8 particles with the Gaussian core exp(−4r²) in a periodic 2D cell

8 identical classical particles lie in a periodic cell of area 8, which is a square. They and their images interact by v(r) = exp(−4r²). Enclose e₀, the least value of the energy per particle e.

Bounds, including those on the frustration, are rounded outwards (lower ones down, upper ones up). Gaps come from the printed bounds.

The edges are 2.828, 2.828, and the wave exp(2πik·x) with indices (n₁ n₂) has k² = q/8, where q = n₁² + n₂². Take Ewald's split v = s + w with s = v and w = 0, as this Gaussian is narrow, and let a hat denote the Fourier transform. Then e = b + ½ Σ s(r) + ½ Σ m ŵ(k). The first sum is over a particle's partners and images, averaged over particles, and the second over k ≠ 0, with m = |Σ exp(2πik·x)|²/64. The constant is b = [ŵ(0) − w(0)]/2 = 0. Both sums are nonnegative, so e₀ ≥ 0.

A Bravais lattice fits if its reciprocal basis has integer indices with determinant ±8. The best found are:
basis | q | first three r (partners) | ½ Σ s | e, at most
(2 −2) (1 3) | 8, 10 | 1 (2), 1.118 (4), 1.803 (4) | 0.03180 | 0.03180
(2 2) (2 −2) | 8, 8 | 1 (4), 1.414 (4), 2 (4) | 0.037302 | 0.03731
(1 2) (3 −2) | 5, 13 | 0.791 (2), 1.275 (2), 1.414 (2) | 0.08402 | 0.0841
(2 0) (1 4) | 4, 17 | 0.707 (2), 1.414 (2), 1.458 (4) | 0.1361 | 0.137
None of 304 numerical descents beats the first.

Following Delsarte and Yudin, move a function g(x) = Σ g_k cos(2πk·x)/8 from the first sum to the second. Both stay nonnegative if g lies below s summed over images and g_k ≥ −ŵ(k), and the bound rises by [g₀ − g(0)]/2. Linear programs find g, and Taylor bounds on boxes prove the inequality. Gaps are relative to the 0.0318 between b and the upper bound. The relaxed (dual) optimum can give an unused wave an impossible m ≤ −0.002, and the first with k² < 5.5 is named.
q up to | waves | lower bound | gap | violated | seconds
2 | 8 | 0.0203 | 36% | m(2 0) = −0.39 | 0.2
5 | 20 | 0.02971 | 6.6% | m(4 0) = −0.33 | 0.2
8 | 24 | 0.02973 | 6.5% | m(4 0) = −0.33 | 0.07
17 | 56 | 0.03057 | 3.9% | m(3 3) = −0.062 | 0.2
26 | 88 | 0.03084 | 3.0% | – | 0.2
40 | 128 | 0.03084 | 3.0% | – | 0.05
So 0.03084 ≤ e₀ ≤ 0.03180.

Some waves of the best certificate, with m averaged over those related by symmetry (uncertified; 0 means zero within the solvers' tolerance):
indices | number | q | k | g_k | m, relaxed | m, trial
(1 0) | 4 | 1 | 0.354 | 0.188 | 0 | 0
(1 1) | 4 | 2 | 0.500 | 0.114 | 0 | 0
(2 0) | 4 | 4 | 0.707 | 0.0381 | 0 | 0
(2 1) | 8 | 5 | 0.791 | 0.0189 | 0 | 0
(2 2) | 4 | 8 | 1.000 | 0 | 0.42 | 0.50
(3 0) | 4 | 9 | 1.061 | 0 | 0.19 | 0
(3 1) | 8 | 10 | 1.118 | 0 | 0.43 | 0.50
(3 2) | 8 | 13 | 1.275 | 0 | 0.042 | 0
(4 0) | 4 | 16 | 1.414 | 0.0021 | 0 | 0
Over all waves, and from unrounded values, the trial's ½ Σ (ŵ + g_k) m is under 1% of the gap, and its pairs' s − g is the rest.

The infinite triangular crystal has e = 0.029597. This cell provably frustrates it, by between 0.0012 and 0.0023 per particle.